A Delsarte–Yudin test of the axes through a cyclic code of length 17 and dimension 8 over GF(2) as a ground state of 1/(r² + 1) on ℝP¹⁶

N = 256 undirected axes in ℝ¹⁷ act as classical particles. Two at an angle θ have the distance r = sin θ. The energy E sums 1/(r² + 1) over all 32640 pairs, and E₀ is its minimum. The candidate is the axes through the sequences of length 17 over GF(2) that obey the linear recurrence with characteristic polynomial z⁸ + z⁵ + z⁴ + z³ + 1, with each symbol replaced by ±1 and the whole vector normalized.

Bounds are rounded outwards (lower ones down, upper ones up). Unlike other decimals, differences from a bound (also as percentages) use its printed value.

Words that differ in w places have the inner product 1 − (2/17)w. The code is linear, and listing it gives each word's partners as 68 at w = 6, 85 at w = 8, 68 at w = 10, 34 at w = 12. For axes these inner products are squared.

With t = cos²θ, a pair has f(t) = 1/(2 − t). The zonal polynomials of ℝP¹⁶ are P₁ = (17t − 1)/16, P₂ = (133t² − 38t + 1)/96, P₃ = (805t³ − 483t² + 63t − 1)/384, … Decimals are calculated from unrounded values, and then rounded.
t | partners n | f | P₁ | P₂ | P₃
1/289 | 85 | 289/577 | −1/17 | 757/83521 | −0.0020514
9/289 | 68 | 289/569 | −1/34 | −142/250563 | 0.0013485
25/289 | 68 | 289/553 | 1/34 | −1124/83521 | 0.0035327
49/289 | 34 | 289/529 | 2/17 | −1409/83521 | −0.00072816
So E/N = ½ Σ n f = 65.61159. The candidate's structure factors S_k = 1 + Σ n P_k are S₁ = 0, S₂ = 3584/14739, S₃ = 1.1328, so it's a 1-design. Any configuration's S_k are sums of squares, and for h = Σ c_k P_k,
2E/N = 256c₀ − h(1) + Σ n (f − h) + Σ_(k≥1) c_k S_k.
A bound needs h ≤ f and c₁, c₂, … ≥ 0.

Interpolating f at its own 1/289, 1/289, 9/289, 9/289, 25/289, 25/289, 49/289, 49/289 gives Newton coefficients 289/577, 83521/332929, 0.1274177, 0.06471653, 0.03382112, 0.01767505, 0.009656123, 0.005275273, and h = 0.5160309 + 0.2756871 P₁ + 0.1267721 P₂ + 0.05187333 P₃ + 0.01907982 P₄ + 0.006073524 P₅ + 0.001463032 P₆ + 0.0001901257 P₇. It proves E₀/N ≥ 65.5533, and misses the candidate by (c₂S₂ + c₃S₃ + c₄S₄ + c₅S₅ + c₆S₆ + c₇S₇)/2 ≈ 0.058.

In an ideal 2-design, the 255 partners would have Σt = 239/17, Σt² = 445/323. Radau quadrature puts them at 0 and the root of 4541t − 445, that is at 0, 0.098, with weights 111.54, 143.46. Let h touch f nearby. The divided differences of f at 0, 1/10, 1/10 are
order 0: 1/2, 10/19, 10/19
order 1: 5/19, 100/361
order 2: 50/361
Newton's products expand as
t = 1/17 + (16/17) P₁
t(t − 1/10) = 11/3230 + (104/595) P₁ + (96/133) P₂
So h = 120323/233206 + (11680/42959) P₁ + (4800/48013) P₂. The slack f − h = (50/361)t(t − 1/10)²/(2 − t) is nonnegative on [0, 1). Hence E₀/N ≥ (256c₀ − h(1))/2 = (256 × 120323/233206 − 641/722)/2, and
65.5978 ≤ E₀/N ≤ 65.6116.

These bounds differ by 0.0138, which is 7.6% of the 0.182 saved over random positions. Of the slack, 0.7% comes from t = 1/289, 2.6% from t = 9/289, 0.3% from t = 25/289, 7.7% from t = 49/289 and 88.7% from S₂.

Lower degrees give 65.557 (degree 1, contacts at 0.055).